Levels of a linear potential with an exponential centre, bounded by its classical partition function

In the continuum in three dimensions, H = −∇² + V(r) (ħ = 1, mass ½), with V(r) = r + 8e^(−r). Bound the lowest level E for ℓ = 0, 1, 2, 4, 6, 7 and 10, from integrals of the Boltzmann factor e^(−tV). Errors, in brackets, are relative to the kinetic energy.

Bounds are rounded outwards (lower ones down, upper ones up). Errors come from the printed numbers, unless stated otherwise.

Dividing out r^ℓ makes each of these levels a ground state in D = 3 + 2ℓ dimensions. There the classical partition function is Z = cJ/t^(D/2), with J = ∫r^(D−1) e^(−tV) dr and c = 2^(1−D)/Γ(D/2). Golden–Thompson gives e^(−tE) ≤ Z for every t (Symanzik's bound). One can instead bound the kinetic energy by the density's entropy (log-Sobolev), and then use Gibbs' variational principle. That raises the bound to E ≥ (D ln(e/2) − ln Z)/t, which is exact for an oscillator. For comparison, Hardy's inequality gives E ≥ min[V + 0.25(D − 2)²/r²]. From above, ψ = e^(−tV/2) has the energy ⟨V⟩ + 0.25t²⟨V′²⟩, where V′ = 1 − 8e^(−r). Integrals are enclosed in interval arithmetic, and errors are measured from the middle of a validated node count's interval.

For ℓ = 0, D = 3, c = 1/(2√π) and 3.7890 < E < 3.7891, with a kinetic energy near 0.375.
- Hardy's inequality gives the minimum of V + 0.25/r², at r ≈ 2.1, so E ≥ 3.135 (174%).
- Symanzik, at t = 5.5: J ≈ 2.355×10⁻⁷ and ln Z ≈ −19.084, so E ≥ 3.469 (85%).
- Log-Sobolev, at t = 3.7: J ≈ 0.000078678, so tE is at least about 0.9206 + 12.6782, and E ≥ 3.675 (30%). Numerically, Gibbs' step causes 60% of the unrounded error.
- The trial state, at t = 2.2: ⟨V⟩ ≈ 3.4694 and ⟨V′²⟩ ≈ 0.362962, so E ≤ 3.909 (32%).

The log-Sobolev bound in the other sectors:
ℓ | c | t | J | ln Z | lower
1 | 1/(12√π) | 3.4 | 0.0014456 | −12.6559 | 4.173 (5.1%)
2 | 1/(120√π) | 3.2 | 0.025983 | −13.0812 | 4.759 (1.0%)
4 | 1/(30240√π) | 3.2 | 4.22679 | −15.84517 | 6.0064 (0.20%)
6 | 1/(17297280√π) | 3.3 | 984.785 | −19.30042 | 7.2433 (0.36%)
7 | 1/(518918400√π) | 3.4 | 14595 | −21.4533 | 7.844 (0.41%)
10 | 1/(28158588057600√π) | 3.7 | 8.6037×10⁷ | −28.3168 | 9.560 (0.51%)

The other two lower bounds, the trial state's upper bound, and the true level with its uncertified kinetic energy:
ℓ | Hardy | Symanzik | trial state | E between | ⟨T⟩
1 | 3.515 (97%) | 3.791 (58%) | 4.295 (12%) | 4.2095 and 4.2096 | 0.716
2 | 4.08 (64%) | 4.19 (54%) | 4.816 (4.2%) | 4.7701 and 4.7702 | 1.08
4 | 5.37 (37%) | 5.08 (54%) | 6.027 (0.99%) | 6.00989 and 6.00990 | 1.72
6 | 6.67 (26%) | 6.02 (54%) | 7.278 (1.2%) | 7.25145 and 7.25146 | 2.26
7 | 7.30 (22%) | 6.48 (55%) | 7.887 (1.3%) | 7.8543 and 7.8544 | 2.51
10 | 9.08 (16%) | 7.83 (55%) | 9.627 (1.6%) | 9.5760 and 9.5761 | 3.15

Hardy beats Symanzik for ℓ = 4, 6, 7 and 10, but never beats log-Sobolev here.